Two qubits with XY exchange, and one mode with transverse coupling

With Pauli matrices X, Y, Z and an untruncated oscillator a, in units of a's quantum,
H = Z₁ + Z₂ + 0.25(X₁X₂ + Y₁Y₂) + a†a + (0.4X₁ + 0.2X₂)(a + a†).
Bound the ground energy E from below, by sums of squares and by constraints on the ground state's moments.

Bounds are rounded outwards (lower ones down, upper ones up). Gaps and percentages come from the printed numbers.

H is real and commutes with Z₁Z₂(−1)^(a†a). A Ritz state with up to 6 quanta gives E ≤ −2.06337199, which is S ≈ 0.0634 below the uncoupled level at −2.000. Dropping the square A†A with A = 0.4X₁ + 0.2X₂ + a leaves −0.2 + Z₁ + Z₂ + 0.09X₁X₂ + 0.25Y₁Y₂, so E ≥ −2.2064, a gap of 2.3 S.

Any other squares A†A may be dropped too, if what remains acts on the qubits alone. Letting A combine a, a† and qubit operators of the same symmetry gives −2.0645, closing 99% of that gap. Further terms in A, the best pair first, with the runners-up in brackets:
Z₁a and Z₁a†: −2.063408, 99.97% closed (in their place, the pair with X₁X₂a would reach about −2.063411 and that with Z₁Z₂a −2.063417).

Pruned and rounded, such a certificate is H = R + Σ Qᵢⱼvᵢ†vⱼ, with Q positive semidefinite and given by its lower triangle:
v = (X₁, iY₁, X₂, iY₂, a, a†, Z₁a),
Q = [0.5; −0.466, 0.452; 0.216, −0.205, 0.273; −0.214, 0.209, −0.271, 0.272; 0.266, −0.135, 0.124, −0.079, 0.954; 0.134, −0.135, 0.076, −0.079, 0, 0.045; 0, 0, 0, 0, 0, 0, 0.001].
Expanding reproduces H's terms with oscillators, here up to adjoints:
X₁a: 0.266 + 0.134 = 0.4
X₂a: 0.124 + 0.076 = 0.2
a†a: 0.954 + 0.045 + 0.001 = 1
iY₁a: 0.135 − 0.135 = 0
iY₂a: 0.079 − 0.079 = 0
What remains is R = −1.542 + 0.068Z₁ + 0.458Z₂ − 0.182X₁X₂ − 0.168Y₁Y₂, whose lowest eigenvalue gives E ≥ −2.069. This short version closes 96% of the first gap.

Allowing every A that is linear in the oscillator is the same as minimizing ⟨H⟩ over moments of degree 2 with all ⟨A†A⟩ ≥ 0, and gives −2.06337200. An eigenstate also has ⟨[H, O]⟩ = 0.
A ground state has ⟨O†[H, O]⟩ ≥ 0 as well, since O cannot lower its energy. One case limits the fourth moment:
O = a²: ⟨0.8X₁a†²a + 0.4X₂a†²a + 2a†²a²⟩ ≤ 0.

With O running over the products whose commutator fits the degree, and ⟨Oᵢ†[H, Oⱼ]⟩ a positive matrix, these constraints leave the bound at −2.06337200, a gap of 1.6e-7 S, both at degree 2 (27 moments, 20 ms) and at degree 4 (65 moments, 50 ms). The solver's residuals are bounded with the ground state's ‖aᵏψ‖ ≤ 0.6ᵏ, which follows from taking those powers for O. Maximizing ⟨H⟩ under all the constraints gives E ≤ −2.0633719 with no trial state.

With ⟨H⟩ held below the Ritz bound, the squares and commutators of degree 4, with the limits on fourth moments, enclose these moments of the equal mixture of ground states:
moment | optimum with squares of degree 2 (uncertified) | proved
⟨Z₁⟩ | −0.965 | [−0.9650, −0.9649]
⟨Z₂⟩ | −0.994 | [−0.9943, −0.9942]
⟨X₁X₂⟩ | 0.037 | [0.0372, 0.0373]
⟨Y₁Y₂⟩ | −0.010 | [−0.0104, −0.0103]
⟨X₁a⟩ | −0.140 | [−0.1404, −0.1403]
⟨X₂a⟩ | −0.058 | [−0.0581, −0.0580]
⟨a²⟩ | 0.068 | [0.0677, 0.0678]
⟨a†a⟩ | 0.025 | [0.0245, 0.0246]